Casimir bounds for spins 1 on a trivalent cage of 2 triangles, 2 quadrilaterals, 2 pentagons and 4 hexagons

All 16 sites have spin s = 1. H = Σ J Sᵢ·Sⱼ over 24 bonds:
J = 2 on 1–2, 1–11, 2–10, 4–5, 4–8, 5–6, 5–12, 6–16, 7–8, 7–15, 8–9, 9–10, 9–13, 11–12, 12–13, 15–16
J = −1 on 1–3, 2–3, 3–4, 6–7, 10–11, 13–14, 14–15, 14–16
Bound E₀, the lowest of its 4.3×10⁷ energies, by splitting H into solvable pieces.

Bounds are rounded outwards (lower ones down, upper ones up). Gaps, the slack and its shares come from the printed numbers.

If H is a sum of pieces, E₀ is at least the sum of their lowest eigenvalues. S(A) sums the spins on the sites A, so S(A)² = Σ s(s+1) + 2Σ Sᵢ·Sⱼ. Two such spins of sizes a and b, coupled to c (written a ⊗ b → c), have S(A)·S(B) = [c(c+1) − a(a+1) − b(b+1)]/2. Images are under the 4 symmetries generated by (1 2)(5 8)(6 7)(9 12)(10 11)(15 16) and (1 15)(2 16)(3 14)(4 13)(5 9)(6 10)(7 11)(8 12).

Minimizing each bond, E₀ ≥ −16×2×1×(1 + 1) − 8×1×1 = −72. That would need S₅·S(4,6,12) = −3×2 = −6, below its minimum −4.

A star is a site with some of its neighbours. A linear program shares the couplings among stars:
  S₅·S(4,6,12) ≥ −1×(3 + 1) = −4; likewise S₈·S(4,7,9), S₉·S(8,10,13) and S₁₂·S(5,11,13)
  S₁·S(2,11) ≥ −1×(2 + 1) = −3; likewise S₂·S(1,10), S₁₅·S(7,16) and S₁₆·S(6,15)
  S₄·S(5,8) ≥ −1×(2 + 1) = −3; likewise S₁₃·S(9,12)
  S₆·S(5,16) ≥ −1×(2 + 1) = −3; likewise S₇·S(8,15), S₁₀·S(2,9) and S₁₁·S(1,12)
  −S₁·S₃ ≥ −1×1 = −1; likewise S₂·S₃, S₁₄·S₁₅ and S₁₄·S₁₆
  −S₃·S₄ ≥ −1×1 = −1; likewise S₁₃·S₁₄
  −S₆·S₇ ≥ −1×1 = −1; likewise S₁₀·S₁₁
Pairs in several pieces get their full J: 2×1 = 2 on 1–2, 1–11, 4–5, 5–6, 5–12 (and pairs equivalent by symmetry). So E₀ ≥ −4×4 − 4×3 − 2×3 − 4×3 − 4×1 − 2×1 − 2×1 = −54. Triangles such as S(1,2,3)² gain nothing. Bicliques such as S(1,10)·S(2,11) gain nothing.

S(A)², S(B)² and S(A)·S(B) commute, so mixed pieces are solvable too, bonded or not:
  (2/3) S(1,2)·S(10,11) + (1/2) S(1,2)² + (1/6) S(10,11)² is least at 2 ⊗ 2 → 0: (2/3)×(−6) + (1/2)×6 + (1/6)×6 = 0 [2 images]
  S₅·S(4,6,12) ≥ −1×(3 + 1) = −4; likewise S₈·S(4,7,9), S₉·S(8,10,13) and S₁₂·S(5,11,13)
  −S₃·S(1,2) + (1/2) S(1,2)² is least at 1 ⊗ 1 → 2: −1 + (1/2)×2 = 0 [2 images]
  (2/3) S₄·S(5,8) ≥ −(2/3)×1×(2 + 1) = −2; likewise S₁₃·S(9,12)
  (1/3) S₅·S(4,6) ≥ −(1/3)×1×(2 + 1) = −1; likewise S₈·S(4,7), S₉·S(10,13) and S₁₂·S(11,13)
  (2/3) S₆·S(5,16) ≥ −(2/3)×1×(2 + 1) = −2; likewise S₇·S(8,15), S₁₀·S(2,9) and S₁₁·S(1,12)
  −(2/3) S₆·S(7,15) + (1/3) S(7,15)² is least at 1 ⊗ 1 → 2: −(2/3)×1 + (1/3)×2 = 0 [4 images]
  −S₃·S₄ ≥ −1×1 = −1; likewise S₁₃·S₁₄
Pairs in several pieces get their full J: 2×1 = 2 on 1–2, 5–12; 2/3 − 2/3 = 0 on 1–10; 3×2/3 = 2 on 1–11; 1 + 2/3 + 1/3 = 2 on 4–5, 5–6; 1/3 − 2×2/3 = −1 on 6–7 (and pairs equivalent by symmetry). Subtract the squares' s(s+1) terms, (22/3)×2 = 44/3. So E₀ ≥ −4×4 − 2×2 − 4×1 − 4×2 − 2×1 − 44/3 = −146/3.

Any state's mean energy bounds E₀ from above. A collinear state with 5, 8, 10, 11, 13, 14, 15, 16 down frustrates 1–2, 15–16 and gives −14×2 − 8×1 + 2×2 = −32. In a coupled state Sᵢ acts as gᵢS(A) (projection theorem), with g = 1 at first. Joining A to B adds the energy K times the product S(A)·S(B), where K = Σ J gᵢgⱼ over the bonds between them:
  Align S(4,7,9) to 3: g = 1/3.
  Align S(5,11,13) to 3: g = 1/3.
  S₁₅ with S₁₆, 1 ⊗ 1 → 1: product (2 − 2 − 2)/2 = −1, K = 2, energy −2; g scales by 1/2 and 1/2.
  S₁₄ with S(15,16), 1 ⊗ 1 → 2: product (6 − 2 − 2)/2 = 1, K = −2×1×(1/2) = −1, energy −1; g scales by 1/2 and 1/2.
  S(5,11,13) with S₁₂, 3 ⊗ 1 → 2: product (6 − 12 − 2)/2 = −4, K = 3×2×(1/3) = 2, energy −8; g scales by (12 − 4)/6 = 4/3 and −1/3.
  S(4,7,9) with S₈, 3 ⊗ 1 → 2: product (6 − 12 − 2)/2 = −4, K = 3×2×(1/3) = 2, energy −8; g scales by (12 − 4)/6 = 4/3 and −1/3.
  S₁ with S₂, 1 ⊗ 1 → 1: product (2 − 2 − 2)/2 = −1, K = 2, energy −2; g scales by 1/2 and 1/2.
  S(1,2) with S₃, 1 ⊗ 1 → 2: product (6 − 2 − 2)/2 = 1, K = −2×1×(1/2) = −1, energy −1; g scales by 1/2 and 1/2.
  S(5,11,12,13) with S(14,15,16), 2 ⊗ 2 → 4: product (20 − 6 − 6)/2 = 4, K = −1×(4/9)×(1/2) = −2/9, energy −8/9; g scales by 1/2 and 1/2.
  S(5,11…16) with S₆, 4 ⊗ 1 → 3: product (12 − 20 − 2)/2 = −5, K = 2×(2/9) + 2×(1/8) = 25/36, energy −125/36; g scales by (20 − 5)/12 = 5/4 and −1/4.
  S(5,6,11…16) with S₁₀, 3 ⊗ 1 → 4: product (20 − 12 − 2)/2 = 3, K = −1×(5/18) = −5/18, energy −5/6; g scales by (12 + 3)/20 = 3/4 and 1/4.
  S(1,2,3) with S(5,6,10…16), 2 ⊗ 4 → 2: product (6 − 6 − 20)/2 = −10, K = 2×(5/24)×(1/4) + 2×(1/4)×(1/4) = 11/48, energy −55/24; g scales by (6 − 10)/6 = −2/3 and 5/3.
  S(1,2,3,5,6,10…16) with S(4,7,8,9), 2 ⊗ 2 → 0: product (0 − 6 − 6)/2 = −6, K = −1×(−1/3)×(4/9) + 2×2×(25/72)×(4/9) − 1×(−5/16)×(4/9) + 2×(5/12)×(4/9) + 2×(25/128)×(4/9) = 1877/1296, energy −1877/216.
So E₀ ≤ −2×2 − 2×1 − 2×8 − 8/9 − 125/36 − 5/6 − 55/24 − 1877/216 = −4123/108, with S = 0.

method | certified E₀ | relative gap to −43.494
24 bonds | ≥ −72.000 | 66%
+ 64 stars | ≥ −54.000 | 24%
+ 2 triangles | ≥ −54.000 | 24%
+ 2 bicliques | ≥ −54.000 | 24%
24 pieces as above | ≥ −48.667 | 12%
SDP, ⟨O†O⟩ ≥ 0 for O linear in the spins (37 moments, <0.1 s) | ≥ −67.034 | 54%
SDP, O quadratic (1931 moments, 6 s) | ≥ −44.353 | 2.0%
collinear | ≤ −32.000 | 26%
coupled | ≤ −38.175 | 12%
matrix-product state (80 multiplets kept, S = 0, 2 s) | ≤ −43.494 | 0

Uncertified ⟨Sᵢ·Sⱼ⟩, averaged over images, in the matrix-product state (coupled state in brackets): −1.183 (−1.000) on 1–2, 0.345 (0.500) on 1–3, −1.224 (−0.573) on 1–11, 0.904 (0.889) on 3–4, −1.277 (−1.130) on 4–5, −1.271 (−1.222) on 5–6, −1.128 (−1.333) on 5–12, 0.442 (0.833) on 6–7. The last split's slack, −43.494 + 48.667 = 5.173, divides among its pieces by how far their means in that state (from unrounded correlations) exceed their minima:
piece | mean | minimum | share with images
(2/3) S₆·S(5,16) | −1.664 | −2 | 26%
S₅·S(4,6,12) | −3.676 | −4 | 25%
(2/3) S₄·S(5,8) | −1.70 | −2 | 12%
(1/3) S₅·S(4,6) | −0.85 | −1 | 12%
−(2/3) S₆·S(7,15) + (1/3) S(7,15)² | 0.14 | 0 | 11%
(2/3) S(1,2)·S(10,11) + 0.5 S(1,2)² + (1/6) S(10,11)² | 0.17 | 0 | 7%
−S₃·S(1,2) + 0.5 S(1,2)² | 0.13 | 0 | 5%
−S₃·S₄ | −0.904 | −1 | 4%
Rounding makes the shares total 102%.